Exact dimer ground states of a spin-(½, ½, 1) chain with one dimer and a lone spin per cell

Each cell n ∈ ℤ has spins aₙ, bₙ and cₙ of lengths ½, ½ and 1 (ħ = 1), in that order. With Tₙ = aₙ + bₙ,

H = D + λV, D = Σₙ 0.5 Tₙ², V = Σₙ [bₙ·Tₙ₊₁ + cₙ·Tₙ₊₁ + cₙ·Tₙ + aₙ₊₁·Tₙ].

Singlets on these dimers have energy 0. Bracket the range −λ₋ ≤ λ ≤ λ₊ in which no state is lower.

Bounds are rounded outwards (lower ones down, upper ones up), but values after ≈ are rounded to the nearest. Percentages come from the printed bounds.

If C is a spin, or a sum of spins, outside a dimer of total spin T, and has length at most ℓ, then −r T²/2 ≤ C·T ≤ ℓ T²/2, with r = 1 for ℓ = ½ and ℓ + 1 otherwise, the triplet being the worst case. H ≥ 0 as long as each dimer's term in D pays for its terms in λV.

For λ > 0, the terms of V, grouped by dimer, obey (bₙ₋₁ + cₙ₋₁ + cₙ + aₙ₊₁)·Tₙ ≥ −4 Tₙ²/2, so λ₊ ≥ 1/4.

Any state with ⟨λV⟩ < 0 wins once |λ| > ⟨D⟩/|⟨V⟩|. Trial states that gained little or nothing are left out. As a product state that repeats every two cells, couple a₁ with b₁ to a singlet, so that ⟨a₁·b₁⟩ = −3/4; couple c₁ with a₂ to total spin ½, pointing up, so that ⟨c₁·a₂⟩ = −1, ⟨cᶻ₁⟩ = 2/3 and ⟨aᶻ₂⟩ = −1/6; likewise c₂ with b₂, pointing up. Per cell this has ⟨D⟩ = 7/18 and ⟨V⟩ = −10/9, so λ₊ ≤ 7/20 ≈ 0.3500. The best state of a finite run, with singlets and unpolarized lone spins elsewhere, gives λ₊ ≤ 1/3 on c₁…c₂ (total spin 1), 0.3129 on a₁…c₂ (1), 0.2989 on c₁…c₃ (2), 0.2978 on a₁…b₃ (1), 0.2906 on a₁…c₃ (2), 0.2863 on c₁…c₄ (3) and 0.2859 on a₁…b₄ (2). Matrix-product states of bond dimension χ give λ₊ ≤ 0.26085/0.93260 ≤ 0.2798 (χ = 8) and 0.19849/0.71554 ≤ 0.2774 (χ = 16). Sharing each term among its copies in a cluster, equally or optimally, gives these lower bounds on λ₊:

best cluster tried of each length | equal shares | optimized | short of 0.2774 by | time
a₁…b₂ | 0.1999 | 0.1999 | 28% | 0.02 s
b₁…a₃ | 0.2499 | 0.2499 | 9.9% | 0.03 s
a₁…a₃ | 0.184 | 0.250 | 9.9% | 0.06 s
b₁…c₃ | 0.242 | 0.256 | 7.7% | 0.07 s
b₁…a₄ | 0.262 | 0.263 | 5.2% | 0.2 s
a₁…a₄ | 0.217 | 0.263 | 5.2% | 1 s
a₁…b₄ | 0.214 | 0.264 | 4.8% | 9 s

So 0.264 ≤ λ₊ ≤ 0.2774. The lower bound comes from the row a₁…b₄, and the upper from the state with χ = 16, by separate certificates that are not printed.

For λ < 0, the terms of −V, grouped by dimer, obey −(bₙ₋₁ + cₙ₋₁ + cₙ + aₙ₊₁)·Tₙ ≥ −3 Tₙ²/2, so λ₋ ≥ 1/3.

As a product state that repeats every cell, point a₁, b₁, c₁ up. Per cell this has ⟨D⟩ = 1 and ⟨V⟩ = 3, so λ₋ ≤ 1/3. So λ₋ = 1/3 exactly.